Freezing one spin at a time: a lower bound for 1,4-dihydro-1,4-azaborine in the Hubbard model

The molecule is C₄H₆BN, with the SMILES B1C=CNC=C1. Its six heavy atoms, numbered in that order, have one π orbital each, and the six bonds are 1–2–3–4–5–6 and 1–6. The Hamiltonian is H = −t Σ hᵢⱼ + Σ εᵢnᵢ + U Σ nᵢ↑nᵢ↓, where hᵢⱼ = Σσ (c†ᵢσ cⱼσ + h.c.) hops along a bond. Here t = 1 and U = 1, so energies are in units of t. The site energy εᵢ is 1.5 on boron 1, −2 on nitrogen 4, and 0 elsewhere.

We bound E₀, the lowest energy of this finite lattice model with six π electrons, from below using only 6×6 matrices.

Bounds are rounded outwards (lower ones down, upper ones up), unless marked “about”. Gaps and percentages come from the printed numbers.

The Hückel levels are −2.830, −1.082, −1, 0.916, 1 and 2.496, so six free electrons close a shell below a gap of 1.916. Minimizing the one-body part and the interaction separately gives about −9.82. From above, the best determinant found gives −8.1087 and a Lanczos vector of spin 0 over 400 determinants gives E₀ ≤ −8.1870, a correlation energy of 0.0783.

Every multiplet has a state with three electrons of each spin. Write H = H↑ + H↓, where H↑ has the up spins' one-body terms and half of the interaction. The down electrons don't move in H↑ (a Falicov–Kimball model), so its minimum is found by freezing them on three atoms, raising those by 0.5, and filling the lowest three levels. H↓ has the same minimum. There are 20 patterns, in 12 symmetry classes, and all were bounded in interval arithmetic in <0.01 s. These are the lowest eight and the highest two. A bond is cut if just one of its ends holds a frozen electron.

frozen on | equivalent patterns | bonds cut | moving electrons there | energy ≥
{1, 3, 5} | 1 | 6 | 0.79 | −4.4671
{1, 2, 5} | 2 | 4 | 0.97 | −4.3757
{1, 2, 3} | 2 | 2 | 1.11 | −4.3430
{1, 2, 6} | 1 | 2 | 1.15 | −4.2846
{2, 3, 5} | 2 | 4 | 1.26 | −4.2524
{1, 3, 4} | 2 | 4 | 1.31 | −4.2262
{2, 3, 6} | 2 | 4 | 1.41 | −4.1680
{1, 2, 4} | 2 | 4 | 1.47 | −4.1391
{2, 3, 4} | 2 | 2 | 1.74 | −4.0190
{2, 4, 6} | 1 | 6 | 1.79 | −3.9619

With {1, 3, 5} frozen, the filled levels are −2.719, −0.968 and −0.781, and the next is 1.281. No pattern cuts more than its six bonds. Before rounding, the filled levels add up to the table's first energy, so E₀ ≥ 2×(−4.4671) = −8.9342. That closes 54% of the distance from −9.82 to the upper bound and leaves 954% of the correlation energy.

Nothing yet makes the frozen and the moving electrons share one density, as the two spins do at Sᶻ = 0 in any multiplet. Adding Σ wᵢ(nᵢ↑ − nᵢ↓) to H↑ and subtracting it from H↓ leaves H unchanged, and keeps the halves mirror images. A moving electron now pays wᵢ and a frozen one −wᵢ. The table gives mean densities per spin and atom for the pattern above, each rounded on its own, and tuned values of w, with w₁ = 0.

equivalent atoms | frozen | moving | trial state | w
1 | 1 | 0.16 | 0.23 | 0
2, 6 | 0 | 0.67 | 0.55 | 0.17
3, 5 | 1 | 0.32 | 0.43 | 0.1
4 | 0 | 0.87 | 0.81 | 0.32

lowest patterns now | bonds cut | filled levels' sum ≥ | Σw over the pattern | energy ≥
{2, 4, 6} | 6 | −3.4432 | 0.66 | −4.1032
{3, 4, 5} | 2 | −3.5823 | 0.52 | −4.1023
{1, 3, 5} | 6 | −3.9006 | 0.2 | −4.1006
{2, 4, 5} | 4 | −3.5096 | 0.59 | −4.0996
{1, 3, 4} | 4 | −3.6759 | 0.42 | −4.0959
{1, 2, 4} | 4 | −3.6031 | 0.49 | −4.0931

So E₀ ≥ 2×(−4.1032) = −8.2064, and the gap shrinks by 97%, to 25% of the correlation energy. For other electron numbers N the same steps give:

U | N | a lowest pattern at w = 0 | bonds cut | E₀ ≥ | with tuned w | E₀ ≤ (determinant)
1 | 4 | {1, 2} | 2 | −7.640 | −7.142 | −7.050
1 | 8 | {1, 2, 3, 6} | 2 | −5.864 | −5.392 | −5.263